Grand potential of free fermions on the prismatic pentagonal lattice with two types of bond at T = 1

The infinite prismatic pentagonal lattice has sites A, B and C in each cell (r₁,r₂). With a bare letter meaning cell 0, the bonds of type 1 are the translates of A–B, A–B(−1,0) and C–C(1,0); those of type 2 are the translates of A–C(0,−1) and B–C. Spinless fermions hop with the one-particle matrix h, whose elements are −2 on type 1 and −1 on type 2, with site energies −1 on A, B and 1 on C measured from the chemical potential. With Boltzmann's constant 1, bound W = −1/6 − T ln 2 − Ω, where Ω is the grand potential per site.

Bounds are rounded outwards (lower ones down, upper ones up), and the gaps between them come from the printed numbers.

Over h's eigenvalues ε, Ω = ⟨ε⟩/2 − T⟨ln 2cosh(ε/2T)⟩. So W is the mean of g(x) = ln cosh((1/2)√x) over the spectrum of x = h². As a sum of T ln(1 + x/ν²) over Matsubara frequencies ν, g has derivatives of alternating sign. The absolute entries of h map the site weights (2, 2, 3) to (13, 13, 19), at most 13/2 times as much, so x ≤ 169/4.

Summing the squares in a row of hᵏ gives the diagonal of h²ᵏ.
At A and B, h²: 2×2² + 2×1² = 10; h⁴: 10² + 4×4² + 4×2² + 1² = 181; h⁶: 2×34² + 26² + 19² + 2×14² + 2×8² + 2×6² + 4×4² + 8×2² + 1² = 4038; h⁸: 181² + 2×120² + 2×100² + 2×60² + 2×50² + 2×40² + 28² + 2×20² + 3×16² + 11×8² + 8×4² + 2×2² = 100153.
At C, h²: 2×2² + 3×1² = 11; h⁴: 11² + 4×4² + 8×2² = 217; h⁶: 2×38² + 27² + 2×19² + 2×12² + 2×8² + 4×6² + 8×4² + 8×2² = 5059; h⁸: 217² + 4×112² + 4×60² + 4×50² + 2×32² + 8×16² + 16×8² + 4×2² = 126801.

For k = 0, 1, …, the moments mₖ = ⟨xᵏ⟩ begin 1, 31/3, 193, 13135/3, 327107/3, 8562751/3, 77036225, 6372451375/3. The means of (169/4 − x)xᵏ begin 383/12, 2923/12, 45311/12, 911387/12, 21030079/12, 522670219/12.

A Gauss, Radau or Lobatto rule replaces the spectrum by a few weighted nodes with the same moments up to order K, fixing none, one or both ends of x's range as nodes. The others are the roots of a polynomial that is orthogonal under the weight which vanishes at those ends. The rule integrates a Hermite interpolant of g, whose remainder has one sign, so rules with a node at 0 give lower bounds and the others upper bounds.
K = 1: Lobatto gives (383/507) g(0) + (124/507) g(169/4), so W ≥ 0.625.
   Gauss gives g(31/3), so W ≤ 0.954.
K = 2: Radau gives (776/1737) g(0) + (961/1737) g(579/31), so W ≥ 0.819.
   Radau gives 0.9220 g(2923/383) + 0.07804 g(169/4) ≈ 0.691 + 0.200, so W ≤ 0.891.
K = 3: Lobatto gives 0.3835 g(0) + 0.5875 g(15.50) + 0.02904 g(169/4) ≈ 0 + 0.7606 + 0.0743, so W ≥ 0.834.
   Gauss, from the roots of 97x² − 2682x + 8993, gives 0.67597 g(3.9045) + 0.32403 g(23.745) ≈ 0.2871 + 0.5673, so W ≤ 0.855.
K = 4: Radau, from the roots of 391x² − 13778x + 91667, gives 0.2701 g(0) + 0.5099 g(8.902) + 0.22001 g(26.336) ≈ 0 + 0.4324 + 0.4133, so W ≥ 0.8457.
   Radau, from the roots of 1101273x² − 27077146x + 76362185, gives 0.62010 g(3.2497) + 0.36976 g(21.337) + 0.010143 g(169/4) ≈ 0.22373 + 0.60133 + 0.02595, so W ≤ 0.8511.
K = 5: Lobatto, from the roots of 664019x² − 21929418x + 132899615, gives 0.2506 g(0) + 0.49743 g(7.9966) + 0.2490134 g(25.02869) + 0.002913 g(169/4) ≈ 0 + 0.38711 + 0.45196 + 0.00745, so W ≥ 0.8465.
   Gauss, from the roots of 2321x³ − 97023x² + 965407x − 1412545, gives 0.448447 g(1.76204) + 0.376462 g(12.5762) + 0.175091 g(27.4640) ≈ 0.0923 + 0.4173 + 0.3384, so W ≤ 0.8480.

Gaps are relative to the last row's midpoint, W ≈ 0.847, and some odd K are skipped.
K | W ≥ | W ≤ | gap/W
6 | 0.84711 | 0.84758 | 0.055%
7 | 0.84719 | 0.84733 | 0.017%
8 | 0.847262 | 0.847305 | 0.0051%
10 | 0.8472776 | 0.8472822 | 0.00054%
12 | 0.84727913 | 0.84727959 | 5.4×10⁻⁵%
These rules and 20 exact moments took 0.1 s. The high-temperature series begins with about 1.2917 − 1.0052 + 1.5203 − 2.8733 ≈ −1.067, with growing terms from the second on. At K = 8, knowing only x ≤ 169/2 gives W ≤ 0.847317, and having no ceiling W ≤ 0.847330, which multiply the gap by 1.3 and 1.6.

The derivatives of ½√x tanh(√x/2T) and of √x alternate too. At K = 12, the first gives the energy −1.4197958 ≤ ⟨H − μN⟩ ≤ −1.4197901 per site, hence for the entropy s = (⟨H − μN⟩ − Ω)/T, 0.2872971 ≤ s ≤ 0.2873034. The second gives −1.566 ≤ Ω ≤ −1.543 at T = 0.